Bounds on the spin states of a dimer of σ-bonded four-orbital ions with two electrons

The cluster has eight orbitals and two electrons, with model parameters in eV:
- ion A: orbitals σ, a, b and c at ε = 0, with σ raised by 0.3; U = 4, J = 0.8
- ion B: orbitals σ, a, b and c at ε = −1, with σ raised by 0.3; U = 4, J = 0.8
Each atom has Σ εᵢnᵢ + U Σ nᵢ↑nᵢ↓, plus Kanamori's (U − 5J/2)nᵢnⱼ − 2J Sᵢ·Sⱼ + J(c†ᵢ↑c†ᵢ↓cⱼ↓cⱼ↑ + h.c.) for each pair of its orbitals. The hopping −t Σσ (c†ᵢσ cⱼσ + h.c.) has t = 1 for A(σ)–B(σ).

E(S) is this finite model's lowest energy with total spin S, measured from −1 eV, the rounded minimum without hopping. Which spin is lowest, and how much of the Hilbert space does a proof need?

Bounds are rounded outwards (lower ones down, upper ones up, after a tiny safety margin that can shift even round values). Unless stated otherwise, differences and percentages come from the printed numbers, and those marked ≤ are rounded up.

Write n(s) for an atom with n electrons and spin s. The atomic multiplets used below are
- A: 0(0) at 0; 1(1/2) at 0.3; 2(0) at 3.2, 3.627 and 6.573
- B: 0(0) at 0; 1(1/2) at −1 and −0.7; 2(1) at −0.1; 2(0) at 1.2, 1.627 and 4.573

Sort the states of spin S into classes by the multiplet on each atom. If a state's parts have lengths xₖ, then ⟨H⟩ ≥ Σ fₖxₖ² − 2Σ τₖₗxₖxₗ, where fₖ is class k's atomic energy and τₖₗ, for l < k, is the norm of the hopping between two classes. So this comparison matrix's lowest eigenvalue bounds E(S) from below. H also conserves the parity of the electron count in each of {A(σ), B(σ)}, A(a), A(b), A(c), B(a), B(b) and B(c), so each parity sector can have its own matrix, and E(S) is at least the least of their bounds. Numerically a lowest state lies in (even, even, even, even, even, even, even) for S = 0 and (odd, even, even, even, even, odd, even) for S = 1. There the matrix has seven classes for S = 0 and two classes for S = 1.

class | A B | f | τ to earlier rows, S = 0 | τ to earlier rows, S = 1 | x² at the bound, S = 1 | true weight
1 | 1(1/2) 1(1/2) | 0.3 | no such state | – | 0.644 | 0.644
2 | 1(1/2) 1(1/2) | 0.6 | – | no such state | – | –
3 | 0(0) 2(1) | 0.9 | no such state | 1.00 to 1 | 0.356 | 0.356
4 | 0(0) 2(0) | 2.2 | – | no such state | – | –
5 | 0(0) 2(0) | 2.627 | 1.16 to 2 | no such state | – | –
6 | 2(0) 0(0) | 4.2 | – | no such state | – | –
7 | 2(0) 0(0) | 4.627 | 1.16 to 2 | no such state | – | –
8 | 0(0) 2(0) | 5.573 | 0.813 to 2 | no such state | – | –
9 | 2(0) 0(0) | 7.573 | 0.813 to 2 | no such state | – | –

With their entries unrounded, the matrices' lowest eigenvalues are at least −0.3209 and −0.4441. Next, keep all states below a cut in f. Alone they give an upper bound. Keeping their coupling to the rest, whose own block is replaced by floors from its comparison matrix, gives a lower bound. For S = 1 the cuts keep 22, 28 and 28 of 28 states. The last row is a verified diagonalization, and the others took 0.05 s in all.

method | E(0) | E(1)
classes by charge alone | ≥ −1.008 | ≥ −0.935
classes by multiplet | ≥ −0.321 | ≥ −0.445
classes by multiplet and parity | ≥ −0.321 | ≥ −0.445
cut at 1 eV | [−0.321, 0.001] | [−0.445, −0.444]
cut at 3 eV | [−0.321, −0.086] | [−0.445, −0.444]
cut at 6 eV | [−0.321, −0.252] | [−0.445, −0.444]
all states | [−0.3209, −0.3208] | [−0.4441, −0.4440]

For S = 1 the multiplet bound in the sector shown is tight to 10⁻⁶ eV before rounding. The ground state is a triplet, and the singlet is 123.1 to 123.3 meV higher. Given its upper bound, the rows down to classes by multiplet already exclude the other spin shown.

With every hopping scaled, the bound by multiplet and parity and a numerical eigenvector give these brackets.

factor | E(0) | E(1) | width/|E(1)|
0.25 | [−0.00001, 0.00001] | [−0.00001, 0.00001] | –
0.5 | [−0.00001, 0.00001] | [−0.00001, 0.00001] | –
1.5 | [−1.12130, −1.12129] | [−0.92971, −0.92970] | ≤0.01%
2 | [−1.99402, −1.99401] | [−1.42238, −1.42237] | ≤0.01%